A particle in an octomino

· · · A ·
· · · B ·
· · · C D
E F G H ·

A to H are unit squares. Bound the lowest eigenvalue λ of the continuum −∇² in the lettered region, with ψ = 0 on its walls. Is the five-point finite-difference eigenvalue a bound here?

Bounds are rounded outwards (lower ones down, upper ones up). Gaps and percentages come from the printed bounds.

Enlarging the region lowers λ, so the enclosing 5×4 box gives λ ≥ π²(1/25 + 1/16) ≥ 1.011. Rounding it into a disc of the same area 8 also lowers it (Faber–Krahn), so λ ≥ 2.4048²π/8 ≥ 2.271. Along a wall-to-wall chord of length ℓ, the kinetic energy is at least π²/ℓ² per unit probability. Summed over the axis-parallel chords through a point, 1/ℓ² is 1/16 + 1/16 = 1/8 in H; 1/16 + 1/4 = 5/16 in C; 1/16 + 1 = 17/16 in A, B, E, F and G; 1/4 + 1 = 5/4 in D. So λ ≥ π²/8 ≥ 1.233.

The inscribed 1×4 rectangle ABCH gives λ ≤ 17π²/16 ≤ 10.49. A better trial state mixes the normalized ground states of three rectangles, each extended by zero: u₁ on ABCH (1×4, level 10.49), u₂ on EFGH (4×1, level 10.49) and u₃ on CD (2×1, level 12.34). Where they overlap, (∫uᵢuⱼ, ∫∇uᵢ·∇uⱼ) is (0.0576, 0.0712) for u₁u₂; (0.347, 1.08) for u₁u₃. These are rounded to the safe side, and ψ = 10u₁ + 3u₂ + 6u₃ has ∫ψ² ≥ 190.096 and ∫|∇ψ|² ≤ 1721.522, so λ ≤ 9.057.

Hersch's method gives each shared edge its own number p, and adds p∫ψ² over that edge to the energy on one side and −p∫ψ² on the other, which changes nothing in total. Each square then separates into intervals with these Robin coefficients at their ends (∞ at walls), and λ is at least the lowest square's level. The table gives each interval's two coefficients and its ground state, with rounded constants and coordinates measured within the square, and adds up the exact levels, each rounded down.

square | x ends: ground state | y ends: ground state | level ≥
A | (∞, ∞): sin(πx) | (−1.9, ∞): sinh(1.80(1−y)) | 9.86 − 3.24 = 6.62
B | (∞, ∞): sin(πx) | (−1.8, 1.9): sinh(1.80(1−y) + 1.8) | 9.86 − 3.24 = 6.62
C | (∞, 1.9): sin(2.27x) | (0.4, 1.8): cos(1.26y − 0.31) | 5.14 + 1.59 = 6.73
D | (−1.9, ∞): sinh(1.80(1−x)) | (∞, ∞): sin(πy) | −3.24 + 9.86 = 6.62
E | (∞, −1.9): sinh(1.80x) | (∞, ∞): sin(πy) | −3.24 + 9.86 = 6.62
F | (1.9, −1.8): sinh(1.80x + 1.8) | (∞, ∞): sin(πy) | −3.24 + 9.86 = 6.62
G | (1.8, −1.8): exp(1.8x) | (∞, ∞): sin(πy) | −3.24 + 9.86 = 6.62
H | (1.8, ∞): sin(2.25(1−x)) | (∞, −0.4): sin(1.26y) | 5.04 + 1.59 = 6.63

Hence λ ≥ 6.62, set by A, B, D, E, F and G. Subdividing tightens this. Each row below uses the optimal p on its grid for the lower bound, and Rayleigh–Ritz with piecewise biquadratic functions for the upper one. Graded parts grow as 1:3:5:… from both ends.

parts per side | numbers p | functions | lower | upper | gap/upper | time
1 | 7 | 15 | 6.69 | 7.96 | 16% | 8 ms
2 equal | 46 | 93 | 7.03 | 7.84 | 10% | 10 ms
4 equal | 220 | 441 | 7.37 | 7.76 | 5.0% | 30 ms
8 equal | 952 | 1905 | 7.55 | 7.73 | 2.3% | 80 ms
8 graded | 952 | 1905 | 7.631 | 7.714 | 1.1% | 80 ms
16 graded | 3952 | 7905 | 7.686 | 7.711 | 0.32% | 0.4 s

The certificate's 6.62 closes 80% of the gap between Faber–Krahn's 2.271 and the upper bound 7.711.

On a box, the five-point Laplacian always underestimates λ. On this region it gives, in floating point:

spacing | inner points | eigenvalue | verdict
1/2 | 15 | 7.664 | too low
1/3 | 46 | 7.916 | too high
1/4 | 93 | 7.924 | too high
1/6 | 235 | 7.877 | too high
1/8 | 441 | 7.838 | too high
1/12 | 1045 | 7.794 | too high
1/16 | 1905 | 7.770 | too high
1/24 | 4393 | 7.747 | too high

It errs on both sides, so it is no bound of either kind.